Matching powers in a factorization for a well with exponential walls

(a) A particle on the line has H = −d²/dx² + V with V = e^(−4x) + 4e^(−2x) − 3e^(−x) − (21/2)e^x + (5/2)e^(2x) (ħ²/2m = 1). E₀ is its lowest energy. Choose the factorization so as to cancel as much of V as possible. Does it give E₀ exactly?
(b) As in (a), with V = e^(−4x) + 4e^(−2x) − 3e^(−x) − (21/2)e^x + (11/4)e^(2x).
(c) As in (a), with V = e^(−4x) + 4e^(−2x) − 3e^(−x) − (21/2)e^x + (15/4)e^(2x).

Bounds are rounded outwards (lower ones down, upper ones up). Gaps and percentages come from the rounded numbers as printed.

(a) Put y = e^(−x) > 0, so that y′ = −y and V = y⁴ + 4y² − 3y − 21/(2y) + 5/(2y²).

For real W(x), integrating ‖ψ′ + Wψ‖² by parts gives H = A†A + U, with A = d/dx + W and U = V + W′ − W². As A†A ≥ 0, E₀ ≥ inf U, and a number lies under U if the difference can be written with no negative term. Take W = ay² + by + k + s/y, and cancel the coefficients in U of
  y⁴: 1 − a² = 0, take a = −1
  y³: −2ab = 2b = 0, so b = 0
  y²: −2ak − b² − 2a + 4 = 2k + 6 = 0, so k = −3
  y: −2as − 2bk − b − 3 = 2s − 3 = 0, so s = 3/2

With W = −y² − 3 + 3/(2y),
  W′ = 2y² + 3/(2y) and W² = y⁴ + 6y² − 3y + 9 − 9/y + 9/(4y²)
  U = 1/(4y²) − 9
  y²(U + 9) = 1/4 ≥ 0
so E₀ ≥ −9, though not with equality, as U isn't constant.

It pays to cancel less. For W = 25/(16y) − 47/16,
  W′ = 25/(16y) and W² = 2209/256 − 1175/(128y) + 625/(256y²)
  U = y⁴ + 4y² − 3y − 2209/256 + 31/(128y) + 15/(256y²)
  y²(U + 42/5) = y⁶ + 4y⁴ − 3y³ − 293y²/1280 + 31y/128 + 15/256 = y(y − 1/2)²(y³ + y² + 19y/4 + 3/2) + (107/1280)(y − 85/107)² + 5/856 ≥ 0
so E₀ ≥ −42/5 = −8.4.

Upper bound. The mean energy of any trial state is at least E₀. Take ψ = φ = y⁵ e^(−9y), so that ψ′/φ = 9y − 5. Averaging over the normalized φ², ⟨yⁿ⁺¹⟩/⟨yⁿ⟩ = (n + 10)/18, so ⟨1/y²⟩ = 9/2, ⟨1/y⟩ = 2, ⟨y⟩ = 5/9, ⟨y²⟩ = 55/162 and ⟨y⁴⟩ = 715/4374. Then
  kinetic = ⟨81y² − 90y + 25⟩ = 55/2 − 50 + 25 = 5/2
  potential = ⟨y⁴ + 4y² − 3y − 21/(2y) + 5/(2y²)⟩ = 715/4374 + 110/81 − 5/3 − 21 + 45/4 = −86563/8748
and E₀ ≤ 5/2 − 86563/8748 = −64693/8748 < −7.39.

So −8.40 ≤ E₀ ≤ −7.39, a gap of 27% of the zero-point energy (3.77). Numerically (uncertified) E₀ ≈ −7.734. On the same scale the lower bounds −9.00 and −8.40 miss it by 34% and 18%, and the upper by 9.1%.

(b) Put y = e^(−x) > 0, so that y′ = −y and V = y⁴ + 4y² − 3y − 21/(2y) + 11/(4y²).

Take W = ay² + by + k + s/y, and cancel the coefficients in U of
  y⁴: 1 − a² = 0, take a = −1
  y³: −2ab = 2b = 0, so b = 0
  y²: −2ak − b² − 2a + 4 = 2k + 6 = 0, so k = −3
  y: −2as − 2bk − b − 3 = 2s − 3 = 0, so s = 3/2

With W = −y² − 3 + 3/(2y),
  W′ = 2y² + 3/(2y) and W² = y⁴ + 6y² − 3y + 9 − 9/y + 9/(4y²)
  U = 1/(2y²) − 9
  y²(U + 9) = 1/2 ≥ 0
so E₀ ≥ −9, though not with equality, as U isn't constant.

It pays to cancel less. For W = 3/(4y) − 3y,
  W′ = 3y + 3/(4y) and W² = 9y² − 9/2 + 9/(16y²)
  U = y⁴ − 5y² + 9/2 − 39/(4y) + 35/(16y²)
  y²(U + 121/16) = y⁶ − 5y⁴ + 193y²/16 − 39y/4 + 35/16 = (y − 1/2)²[(y − 3/2)²(y² + 4y + 5/2) + 3(y − 1)²] + 1/32 ≥ 0
so E₀ ≥ −121/16 > −7.57.

Upper bound. Take ψ = φ = y^(9/2) e^(−7y), so that ψ′/φ = 7y − 9/2. Averaging over the normalized φ², ⟨yⁿ⁺¹⟩/⟨yⁿ⟩ = (n + 9)/14, so ⟨1/y²⟩ = 7/2, ⟨1/y⟩ = 7/4, ⟨y⟩ = 9/14, ⟨y²⟩ = 45/98 and ⟨y⁴⟩ = 1485/4802. Then
  kinetic = ⟨49y² − 63y + 81/4⟩ = 45/2 − 81/2 + 81/4 = 9/4
  potential = ⟨y⁴ + 4y² − 3y − 21/(2y) + 11/(4y²)⟩ = 1485/4802 + 90/49 − 27/14 − 147/8 + 77/8 = −81947/9604
and E₀ ≤ 9/4 − 81947/9604 = −30169/4802 < −6.28.

So −7.57 ≤ E₀ ≤ −6.28, a gap of 34% of the zero-point energy (3.80). Numerically (uncertified) E₀ ≈ −6.641. On the same scale the lower bounds −9.00 and −7.57 miss it by 62% and 24%, and the upper by 9.5%.

(c) Put y = e^(−x) > 0, so that y′ = −y and V = y⁴ + 4y² − 3y − 21/(2y) + 15/(4y²).

Take W = ay² + by + k + s/y, and cancel the coefficients in U of
  y⁴: 1 − a² = 0, take a = −1
  y³: −2ab = 2b = 0, so b = 0
  y²: −2ak − b² − 2a + 4 = 2k + 6 = 0, so k = −3
  y: −2as − 2bk − b − 3 = 2s − 3 = 0, so s = 3/2

With W = −y² − 3 + 3/(2y),
  W′ = 2y² + 3/(2y) and W² = y⁴ + 6y² − 3y + 9 − 9/y + 9/(4y²)
  U = 3/(2y²) − 9
  y²(U + 9) = 3/2 ≥ 0
so E₀ ≥ −9, though not with equality, as U isn't constant.

It pays to cancel less. For W = 5/(4y) − 23y/8,
  W′ = 23y/8 + 5/(4y) and W² = 529y²/64 − 115/16 + 25/(16y²)
  U = y⁴ − 273y²/64 − y/8 + 115/16 − 37/(4y) + 35/(16y²)
  y²(U + 1453/384) = y⁶ − 273y⁴/64 − y³/8 + 4213y²/384 − 37y/4 + 35/16 = (y − 1/2)²[y(y − 3/2)²(y + 4) + (399/64)(y − 275/266)² + 7565/25536] + (y − 2/3)² + y/64 + 29/9216 ≥ 0
so E₀ ≥ −1453/384 > −3.79.

Upper bound. Take ψ = φ = y^(9/2) e^(−6y), so that ψ′/φ = 6y − 9/2. Averaging over the normalized φ², ⟨yⁿ⁺¹⟩/⟨yⁿ⟩ = (n + 9)/12, so ⟨1/y²⟩ = 18/7, ⟨1/y⟩ = 3/2, ⟨y⟩ = 3/4, ⟨y²⟩ = 5/8 and ⟨y⁴⟩ = 55/96. Then
  kinetic = ⟨36y² − 54y + 81/4⟩ = 45/2 − 81/2 + 81/4 = 9/4
  potential = ⟨y⁴ + 4y² − 3y − 21/(2y) + 15/(4y²)⟩ = 55/96 + 5/2 − 9/4 − 63/4 + 135/14 = −3551/672
and E₀ ≤ 9/4 − 3551/672 = −2039/672 < −3.03.

So −3.79 ≤ E₀ ≤ −3.03, a gap of 19% of the zero-point energy (4.07). Numerically (uncertified) E₀ ≈ −3.293. On the same scale the lower bounds −9.00 and −3.79 miss it by 140% and 12%, and the upper by 6.5%.